Positive kernels for the spin-½ chain with Ising couplings (1/2)^(r − 1) and short-range XX bonds

Each site n ∈ ℤ has a spin Sₙ of length ½ (ħ = 1), and

H = Σₙ Σᵣ J(r) SᶻₙSᶻₙ₊ᵣ + Σₙ [0.25 (SˣₙSˣₙ₊₁ + SʸₙSʸₙ₊₁)],

with J(r) = (1/2)^(r − 1) for every r ≥ 1. Bound the ground-state energy per site, e, with no cut-off on the range.

Bounds are rounded outwards (lower ones down, upper ones up), and each term of a lower bound, such as the self-energy, is rounded down. Gaps and percentages come from the printed numbers.

For a block of ℓ adjacent spins with total spin T, let Q(ℓ) = (Tᶻ)² ≥ 0. Summed over positions, it holds each pair at distance r < ℓ with weight 2(ℓ − r), and each (Sᶻₙ)² with weight ℓ. Since J = 1, 1/2, 1/4, 1/8, 1/16, 1/32, … is convex, the numbers a(ℓ) = [J(ℓ − 1) − 2J(ℓ) + J(ℓ + 1)]/2 are positive: a(4) = 1/32, a(5) = 1/64, a(6) = 1/128, a(7) = 1/256, …. Per site, the sum of a(ℓ)Q(ℓ) over ℓ ≥ 4 is ½G(0) (Sᶻₙ)² + Σᵣ G(r) SᶻₙSᶻₙ₊ᵣ, where G equals J for r ≥ 3 and continues inwards along a straight line, G(2) = 3/8, G(1) = 1/2 and G(0) = 5/8. G is called a positive kernel because this operator is nonnegative. Odd blocks have half-integer spin and Q ≥ 1/4, so it is even at least (1/4)[a(5) + a(7) + …] ≥ 0.0052.

Taking that operator out of H leaves J − G = 1/2 at r = 1 and 1/8 at r = 2, the short-range terms, and the self-energy −(5/16) (Sᶻₙ)² = −5/64. Apart from that constant, this is the sum of the translates of

K = (1/4) (Sᶻ₁Sᶻ₂ + Sᶻ₂Sᶻ₃) + (1/8) (Sᶻ₁Sᶻ₃ + Sˣ₁Sˣ₂ + Sʸ₁Sʸ₂ + Sˣ₂Sˣ₃ + Sʸ₂Sʸ₃),

and so at least K's lowest level per site. The sectors of K begin at −0.15625 for total Sᶻ = ±½ (3 states) and 0.15625 for ±3/2 (1). So e ≥ −0.1563 − 0.0782 + 0.0052 = −0.2293.

A matrix-product state of bond dimension 24, with blocks of over 49 spins bounded piecewise by Cauchy–Schwarz, gives e ≤ −0.2047. It has ⟨Q(4)⟩ = 0.16, ⟨Q(5)⟩ = 0.26, ⟨Q(6)⟩ = 0.17, ⟨Q(7)⟩ = 0.27 and ⟨Q(12)⟩ = 0.17. Its Σ a(ℓ)[⟨Q(ℓ)⟩ − min Q(ℓ)] over 4 ≤ ℓ ≤ 49 is 0.00702, which is 29% of the gap from −0.2047 down to −0.2293.

Using only blocks with ℓ ≥ 6 gives G(0), …, G(4) ≈ 0.2188, 0.1875, 0.15625, 0.1250, 0.0938, so J − G ≈ 0.8125, 0.3438, 0.1250, 0.0312. Sharing each remaining term unevenly among its copies on five spins gives

K = 0.08 Sᶻ₁Sᶻ₂ + 0.32625 Sᶻ₂Sᶻ₃ + 0.32625 Sᶻ₃Sᶻ₄ + 0.08 Sᶻ₄Sᶻ₅ + 0.08 Sᶻ₁Sᶻ₃ + 0.1838 Sᶻ₂Sᶻ₄ + 0.08 Sᶻ₃Sᶻ₅ + 0.0625 Sᶻ₁Sᶻ₄ + 0.0625 Sᶻ₂Sᶻ₅ + 0.0312 Sᶻ₁Sᶻ₅ + 0.06 (Sˣ₁Sˣ₂ + Sʸ₁Sʸ₂) + 0.065 (Sˣ₂Sˣ₃ + Sʸ₂Sʸ₃) + 0.065 (Sˣ₃Sˣ₄ + Sʸ₃Sʸ₄) + 0.06 (Sˣ₄Sˣ₅ + Sʸ₄Sʸ₅).

The sectors of K begin at −0.1890 for total Sᶻ = ±½, −0.100 for ±3/2 and 21/64 ≈ 0.328 for ±5/2. So e ≥ −0.1890 − 0.0274 (self-energy) + 0.0013 (odd blocks) − 0.0001 (rounding of the couplings) = −0.2152.

Below, couplings that fit in a cluster are bounded by minimizing over density matrices with equal left and right marginals. The longer ones are each set to their least value, −0.25 J(r), or absorbed in a kernel that equals J at those distances. It is the straight line, or an optimized one that may hold any squares of weighted sums of 25 adjacent spins and reweight the odd blocks. A gap is the distance to −0.2047 as a fraction of |e| ≈ 0.2047.

spins | ΣJ beyond the cluster | bond by bond | gap | straight line | gap | optimized | gap | its time
3 | 0.50 | −0.339 | 66% | −0.2292 | 12% | −0.228 | 11% | 0.09 s
4 | 0.25 | −0.313 | 53% | −0.2292 | 12% | −0.228 | 11% | 0.1 s
5 | 0.13 | −0.242 | 18% | −0.215 | 5.0% | −0.2145 | 4.8% | 0.1 s
6 | 0.063 | −0.236 | 15% | −0.215 | 5.0% | −0.2145 | 4.8% | 0.2 s
7 | 0.031 | −0.217 | 6.0% | −0.2098 | 2.5% | −0.2097 | 2.4% | 0.3 s
8 | 0.016 | −0.215 | 5.0% | −0.2098 | 2.5% | −0.2097 | 2.4% | 2 s

Altogether −0.2097 ≤ e ≤ −0.2047. The lower bound comes from the table's optimized entry for seven spins, by a separate certificate that is not printed. On eight spins the optimized kernel leaves a gap of 0.0050, 2.1 times smaller than the 0.0103 from bounding far bonds one by one. The kernels there, and the uncertified means of SᶻₙSᶻₙ₊ᵣ, are:

r | J | straight-line G | optimized G | mean with the optimized G | in the trial state
0 | – | 0.0391 | 0.0532 | – | –
1 | 1.0 | 0.0352 | 0.0496 | −0.171 | −0.178
2 | 0.50 | 0.0313 | 0.0456 | 0.096 | 0.110
3 | 0.25 | 0.0273 | 0.0398 | −0.095 | −0.107
4 | 0.13 | 0.0234 | 0.0331 | 0.089 | 0.102
5 | 0.063 | 0.0195 | 0.0261 | −0.095 | −0.100
6 | 0.031 | 0.0156 | 0.0194 | 0.096 | 0.098
7 | 0.016 | 0.0117 | 0.0136 | −0.171 | −0.097